Weighted clusters for the spin-1/2 Heisenberg model in a field on the simplex-decorated square lattice, J = (1, 1, 1), h = 0.6

Spins 1/2 sit on the infinite square lattice with every site replaced by a fully connected group of sites, one for each of its bonds. Its 2D cell has four sites (A1 to A4), and A2(0,−1) is A2 shifted by (0,−1) cells. Each cell's eight bonds form three symmetry classes:
class 1, J₁ = 1: A1–A3, A1–A4, A2–A3, A2–A4 (making squares)
class 2, J₂ = 1: A1–A2, A3–A4 (making dimers)
class 3, J₃ = 1: A1–A2(0,−1), A3–A4(1,0) (making dimers)
H = Σ J Sᵢ·Sⱼ − h Σ Sᶻᵢ counts each bond once, with h = 0.6 and ħ = 1. Bound the ground-state energy per site, e.

Bounds are rounded outwards (lower ones down, upper ones up). Unless stated otherwise, gaps and percentages come from the printed numbers.

Let c₁, c₂, c₃ be the means of ⟨S·S⟩ over each class and m that of ⟨Sᶻ⟩ over the sites. Then e = c₁ + 0.5 c₂ + 0.5 c₃ − 0.6 m. Let each bond take the field 0.15 |J| from each end. One bond splits by its total Sᶻ, with levels −0.75, 0.25, 0.1, 0.4. Term by term, e ≥ −2 × 0.75 = −1.5000.

Any state bounds e from above. These repeat a unit along the given cell vectors, perhaps with commuting or disjoint gates on top, so that interval arithmetic can evaluate them on the infinite lattice.
optimized unit | repeated by | e ≤
four unentangled spins | (1,0) (0,1) | −0.28 + 10⁻⁶
four spins with 8 commuting gates exp(−iθSᶻSᶻ), one a bond, in local axes | (1,0) (0,1) | −0.4366
one 16-site cluster | (2,0) (0,2) | −0.4404
one 16-site cluster joined by four 4-site gates | (2,0) (1,−2) | −0.4721

For Anderson's cluster bound, spread one cell's total couplings, 4 for c₁, 2 for c₂, 2 for c₃ and −2.4 for m, over the matching terms in a cluster, to make an operator W. Averaged over its symmetry copies, ⟨W⟩ = 4e in the ground state, so e ≥ λ/4 for its lowest eigenvalue λ. The weights can be tuned, and other terms added with weights that cancel over equivalent places, since neither changes that average. These are six of 50 clusters tried with tuned weights, each the best trade-off of bound and simplicity in its size range, except V, picked as a weaker contrast:
I, a class-1 bond with its four neighbours: A1, A3, A2, A4, A2(0,−1), A4(1,0)
II, a tetrahedron with its four neighbours: A1, A2, A3, A4, A1(0,1), A2(0,−1), A3(−1,0), A4(1,0)
III, A1 with its four neighbours and five further sites: A1, A2(0,−1), A2, A1(0,−1), A3, A4, A3(0,−1), A4(0,−1), A3(−1,0), A4(1,0)
IV, A1 with its four neighbours and seven further sites: A1, A2(0,−1), A2, A1(0,−1), A1(0,1), A3, A4, A2(0,−2), A3(0,−1), A4(0,−1), A3(−1,0), A4(1,0)
V, a tetrahedron with its four neighbours and four further sites: A1, A2, A3, A4, A1(0,1), A2(0,−1), A3(−1,0), A4(1,0), A1(0,−1), A2(0,1), A3(1,0), A4(−1,0)
VI, a class-3 bond with its six neighbours and six further sites: A1, A2(0,−1), A2, A1(0,−1), A1(0,1), A2(0,−2), A3, A4, A3(0,−1), A4(0,−1), A3(−1,0), A4(1,0), A3(−1,−1), A4(1,−1)

The table has certified lower bounds on e, with the number of free weights in brackets. The gap is from a row's best bound to the best trial state's energy, relative to that energy's magnitude, 0.4721.
cluster | sites | bonds by class | equal weights | tuned weights | added pair terms | added three-site terms | gap | seconds
I | 6 | 4+2+2 | −0.6098 | −0.5497 (4) | −0.5485 (10) | −0.5452 (24) | 15% | 0.3
II | 8 | 4+2+4 | −0.5541 | −0.5355 (1) | none free | none free | 13% | 0.8
III | 10 | 8+4+3 | −0.6004 | −0.5292 (13) | −0.5275 (39) | −0.5225 (145) | 11% | 11
IV | 12 | 8+4+5 | −0.5743 | −0.5213 (17) | −0.5184 (65) | not run | 9.8% | 8
V | 12 | 4+6+4 | −0.7473 | −0.5348 (3) | −0.5341 (7) | −0.5331 (15) | 13% | 4
VI | 14 | 8+4+7 | −0.5436 | −0.5163 (8) | −0.5143 (32) | not run | 8.9% | 12
On VI, tuned weights close 38% of the gap from −0.5436 and added pair terms 2.8%. The 10 sites of III beat the 12 of V by 0.0106.

Number the sites of VI from 1 to 14. Each row's terms share its weight evenly.
for | terms | equal weight | mean in a ground state of that W | tuned weight
c₁ | 1–7, 1–8, 2–9, 2–10 | 2 | −0.217 | 2.5
c₁ | 3–7, 3–8, 4–9, 4–10 | 2 | −0.233 | 1.5
c₂ | 1–3, 2–4 | 1 | −0.217 | 1.25
c₂ | 7–8, 9–10 | 1 | −0.233 | 0.75
c₃ | 1–2 | 2/7 | −0.109 | 1.04
c₃ | 3–5, 4–6 | 4/7 | −0.162 | 0.32
c₃ | 7–12, 8–11, 9–14, 10–13 | 8/7 | −0.162 | 0.64
m | 1, 2 | −12/35 | 0.141 | −0.83
m | 3, 4 | −12/35 | −0.009 | −0.35
m | 5, 6 | −12/35 | 0.461 | −0.17
m | 7, 8, 9, 10 | −24/35 | −0.009 | −0.71
m | 11, 12, 13, 14 | −24/35 | 0.461 | −0.34
Equal weights let m be −0.009 on site 7 but 0.461 on the equivalent site 11. Tuning gives these two terms the weights −0.18 and −0.085, and both means become 0.036 in a mixture of the tuned W's lowest states. For total Sᶻ = −2, −1, 0, 1, 2, W's lowest levels are −1.6908, −1.8785, −2.0653, −2.0581, −2.0614, and no other sector goes below the least of them. With these rounded weights, interval Cholesky factorization proves W ≥ −2.0654, so e ≥ −0.5164. The table's −0.5163 comes from a separate certificate, with the weights tuned to seven decimals.

That optimum still tells apart operators that the lattice makes equivalent. Added terms equalize the sets (a), (b) and (c) in turn, each the best of up to four tried, using five of the 24 further free weights.
set | added terms | mean just before its turn | weight
(a) | SˣSˣ + SʸSʸ on 1–13, 1–14, 2–11, 2–12 | −0.060 | 0.218
(a) | SˣSˣ + SʸSʸ on 5–11, 5–12, 6–13, 6–14 | −0.087 | −0.218
(b) | SˣSˣ + SʸSʸ on 1–9, 1–10, 2–7, 2–8 | 0.068 | 0.01
(b) | SˣSˣ + SʸSʸ on 1–11, 1–12, 2–13, 2–14 | 0.065 | 0.22
(b) | SˣSˣ + SʸSʸ on 3–11, 3–12, 4–13, 4–14 | 0.056 | −0.078
(b) | SˣSˣ + SʸSʸ on 5–7, 5–8, 6–9, 6–10 | 0.054 | −0.152
(c) | SˣSˣ + SʸSʸ on 1–6, 2–5 | −0.065 | 0.075
(c) | SˣSˣ + SʸSʸ on 11–12, 13–14 | −0.099 | −0.075
The twelve earlier weights are now 2.49, 1.51, 1.209, 0.791, 1.019, 0.308, 0.673, −0.874, −0.333, −0.157, −0.706, −0.33. With this rounding, W ≥ −2.0602, so e ≥ −0.5151, a gain of 0.0013. With unrounded weights, the three steps bring 43%, 31% and 26% of the gain. The table's −0.5143 comes from a separate certificate, with all 32 free weights tuned to seven decimals.

The best lower bound is the table's entry for VI with added pair terms, whose certificate isn't printed. So −0.5143 ≤ e ≤ −0.4721, which is 0.1921 to 0.2343 below the unentangled state's −0.28. Diagonalizing 16 sites with periods (2,0) (0,2) gives an uncertified −0.5097.
uncertified mean | optimum of cluster VI | best trial state | difference × coefficient in e
c₁ | −0.1592 | −0.1599 | −0.0007
c₂ | −0.1599 | −0.0782 | 0.0409
c₃ | −0.5073 | −0.4900 | 0.0087
m | 0.0357 | 0.0470 | −0.0068
The last column adds up to 0.0421, which differs from cluster VI's gap of 0.0422 owing to rounding.

Retuning cluster IV, without added terms, at other values of h gives these bounds, beside its uncertified means:
h | e ≥ | c₁ | c₂ | c₃ | m
0 | −0.5093 | −0.16 | −0.16 | −0.54 | 0.00
0.2 | −0.5106 | −0.16 | −0.15 | −0.54 | 0.01
0.4 | −0.5142 | −0.17 | −0.13 | −0.53 | 0.03
0.8 | −0.5325 | −0.21 | −0.07 | −0.48 | 0.07
1 | −0.5476 | −0.21 | −0.05 | −0.45 | 0.09
1.4 | −0.5907 | −0.18 | −0.06 | −0.39 | 0.13
Used as a trial state at another h, the original ground state has energy e + (−m)(h − 0.6), which can't be below that row's bound. Since e ≤ −0.4721, h = 1.4 gives m ≤ (−0.5907 + 0.4721)/(−0.8) ≤ 0.149 and h = 0 gives m ≥ (−0.5093 + 0.4721)/0.6 ≥ −0.062.